A sum of squares for the Ising model in a tilted field on an open chain of five sites

Each site has a spin ½ with Pauli matrices X, Y, Z, and a string is a product of these. Enclose the lowest eigenvalue E₀ of
  (a) H = −3Z₁Z₂ − 2Z₂Z₃ − 2Z₃Z₄ − 3Z₄Z₅ − 2X₁ − 4X₂ − 3X₃ − 4X₄ − 2X₅ − Z₁ − Z₂ − Z₃ − Z₄ − Z₅
  (b) H = −Z₁Z₂ − 2Z₂Z₃ − 2Z₃Z₄ − Z₄Z₅ − 2X₁ − X₂ − 2X₃ − X₄ − 2X₅ − Z₁ − Z₂ − Z₃ − Z₄ − Z₅

Bounds are rounded outwards (lower ones down, upper ones up). Unless stated otherwise, percentages come from the rounded numbers as printed.

(a) Giving each term its own lowest eigenvalue, E₀ ≥ −30. The aim is to write the energy as a constant plus squares A†A, whose means cannot be negative. H is unchanged by the site permutation (1 5)(2 4). Average the ground state over the group that this generates, and write ≃ between operators that then have equal means. Then H ≃ −6Z₁Z₂ − 4Z₂Z₃ − 4X₁ − 8X₂ − 3X₃ − 2Z₁ − 2Z₂ − Z₃. In A†A, two strings with real coefficients leave a cross term only if they commute, and a relative factor i reverses that. Take
  A₁ = 5 − 2Z₂Z₃ − 3X₃ − 2Z₃
    A₁² = 42 − 20Z₂Z₃ − 30X₃ − 20Z₃ + 8Z₂
  A₂ = 5 − 8X₂ − 4iY₂ − 2iY₁Z₂ − 2iY₂Z₃
    A₂†A₂ = 113 − 80X₂ − 64Z₂ + 32Y₁Y₂ − 32Z₂Z₃ + 16Z₃
  A₃ = 3 − 4Z₄Z₅ − 2X₄ + Z₄ + 2iZ₄Y₅
    A₃†A₃ = 34 − 24Z₄Z₅ − 12X₄ + 6Z₄ − 8Z₅ − 16X₅ − 8Y₄Y₅ ≃ 34 − 24Z₁Z₂ − 12X₂ + 6Z₂ − 8Z₁ − 16X₁ − 8Y₁Y₂
Let W = 8A₁² + 5A₂†A₂ + 20A₃†A₃, and compare it with the energy term by term:
operator | coefficient in W | in 80H
Z₁Z₂ | 20·(−24) = −480 | −480
Z₂Z₃ | 8·(−20) + 5·(−32) = −320 | −320
X₁ | 20·(−16) = −320 | −320
X₂ | 5·(−80) + 20·(−12) = −640 | −640
X₃ | 8·(−30) = −240 | −240
Z₁ | 20·(−8) = −160 | −160
Z₂ | 8·8 + 5·(−64) + 20·6 = −136 | −160
Z₃ | 8·(−20) + 5·16 = −80 | −80
Y₁Y₂ | 5·32 + 20·(−8) = 0 | 0
1 | 8·42 + 5·113 + 20·34 = 1581 | 0
So 80H ≃ W − 1581 − 24Z₂. As ⟨W⟩ ≥ 0 and no string's mean exceeds 1 in size, E₀ ≥ (−1581 − 24)/80 = −321/16 = −20.0625.

For an upper bound, take these blocks side by side (unnormalized, with Z = 1 on ↑):
  6|↑↑⟩ + 2|↑↓⟩ + 2|↓↑⟩ + |↓↓⟩ on sites 1 and 2, with ⟨X₁⟩ = ⟨X₂⟩ = 28/45, ⟨Z₁⟩ = ⟨Z₂⟩ = 7/9, ⟨Z₁Z₂⟩ = 29/45
  3|↑⟩ + |↓⟩ on site 3, with ⟨X₃⟩ = 3/5, ⟨Z₃⟩ = 4/5
  6|↑↑⟩ + 2|↑↓⟩ + 2|↓↑⟩ + |↓↓⟩ on sites 4 and 5, with ⟨X₄⟩ = ⟨X₅⟩ = 28/45, ⟨Z₄⟩ = ⟨Z₅⟩ = 7/9, ⟨Z₄Z₅⟩ = 29/45
A term's mean is the product of its parts' means in the blocks. This gives ⟨H⟩ = −3·(29/45) − 2·(7/9)·(4/5) − 2·(4/5)·(7/9) − 3·(29/45) − 2·(28/45) − 4·(28/45) − 3·(3/5) − 4·(28/45) − 2·(28/45) − 7/9 − 7/9 − 4/5 − 7/9 − 7/9 = −293/15 ≤ −19.5333.

Hence −20.0625 ≤ E₀ ≤ −19.5333, a gap of 2.7% of the trial energy's depth below the spectrum's mean (at 0). Numerically (uncertified) E₀ ≈ −19.6955, so the lower bound has 69% of the slack. Of the unrounded lower bound's slack in the ground state, in shares rounded to add up, the squares in turn hold 41%, 20%, 17%, and the leftover terms 22%.

(b) Term by term, E₀ ≥ −19. Average as before. Then H ≃ −2Z₁Z₂ − 4Z₂Z₃ − 4X₁ − 2X₂ − 2X₃ − 2Z₁ − 2Z₂ − Z₃. Take
  A₁ = 3 − Z₁Z₂ − 2X₁ − Z₁
    A₁² = 15 − 6Z₁Z₂ − 12X₁ − 6Z₁ + 2Z₂
  A₂ = 5 − 4Z₂Z₃ − 2X₃ − Z₃ + iY₂Z₃
    A₂†A₂ = 47 − 40Z₂Z₃ − 20X₃ − 10Z₃ + 8Z₂ − 8X₂ − 4Y₂Y₃
  A₃ = 8 − 9Z₂ + 3iY₂ + 3iY₃ − 2iZ₂Y₃
    A₃†A₃ = 167 − 156Z₂ − 54X₂ + 18Y₂Y₃
Let W = 30A₁² + 9A₂†A₂ + 2A₃†A₃:
operator | in W | in 90H
Z₁Z₂ | 30·(−6) = −180 | −180
Z₂Z₃ | 9·(−40) = −360 | −360
X₁ | 30·(−12) = −360 | −360
X₂ | 9·(−8) + 2·(−54) = −180 | −180
X₃ | 9·(−20) = −180 | −180
Z₁ | 30·(−6) = −180 | −180
Z₂ | 30·2 + 9·8 + 2·(−156) = −180 | −180
Z₃ | 9·(−10) = −90 | −90
Y₂Y₃ | 9·(−4) + 2·18 = 0 | 0
1 | 30·15 + 9·47 + 2·167 = 1207 | 0
So 90H ≃ W − 1207. As ⟨W⟩ ≥ 0, E₀ ≥ −1207/90 ≥ −13.4112.

For an upper bound, take these blocks side by side:
  5|↑⟩ + 2|↓⟩ on site 1, with ⟨X₁⟩ = 20/29, ⟨Z₁⟩ = 21/29
  6|↑⟩ + |↓⟩ on site 2, with ⟨X₂⟩ = 12/37, ⟨Z₂⟩ = 35/37
  5|↑⟩ + |↓⟩ on site 3, with ⟨X₃⟩ = 5/13, ⟨Z₃⟩ = 12/13
  6|↑⟩ + |↓⟩ on site 4, with ⟨X₄⟩ = 12/37, ⟨Z₄⟩ = 35/37
  2|↑⟩ + |↓⟩ on site 5, with ⟨X₅⟩ = 4/5, ⟨Z₅⟩ = 3/5
This gives ⟨H⟩ = −(21/29)·(35/37) − 2·(35/37)·(12/13) − 2·(12/13)·(35/37) − (35/37)·(3/5) − 2·(20/29) − 12/37 − 2·(5/13) − 12/37 − 2·(4/5) − 21/29 − 35/37 − 12/13 − 35/37 − 3/5 ≤ −13.2815.

Hence −13.4112 ≤ E₀ ≤ −13.2815, a gap of 0.98% of the trial energy's depth below the spectrum's mean (at 0). Numerically E₀ ≈ −13.3349, so the lower bound has 59% of the slack. The squares hold 36%, 18%, 46%.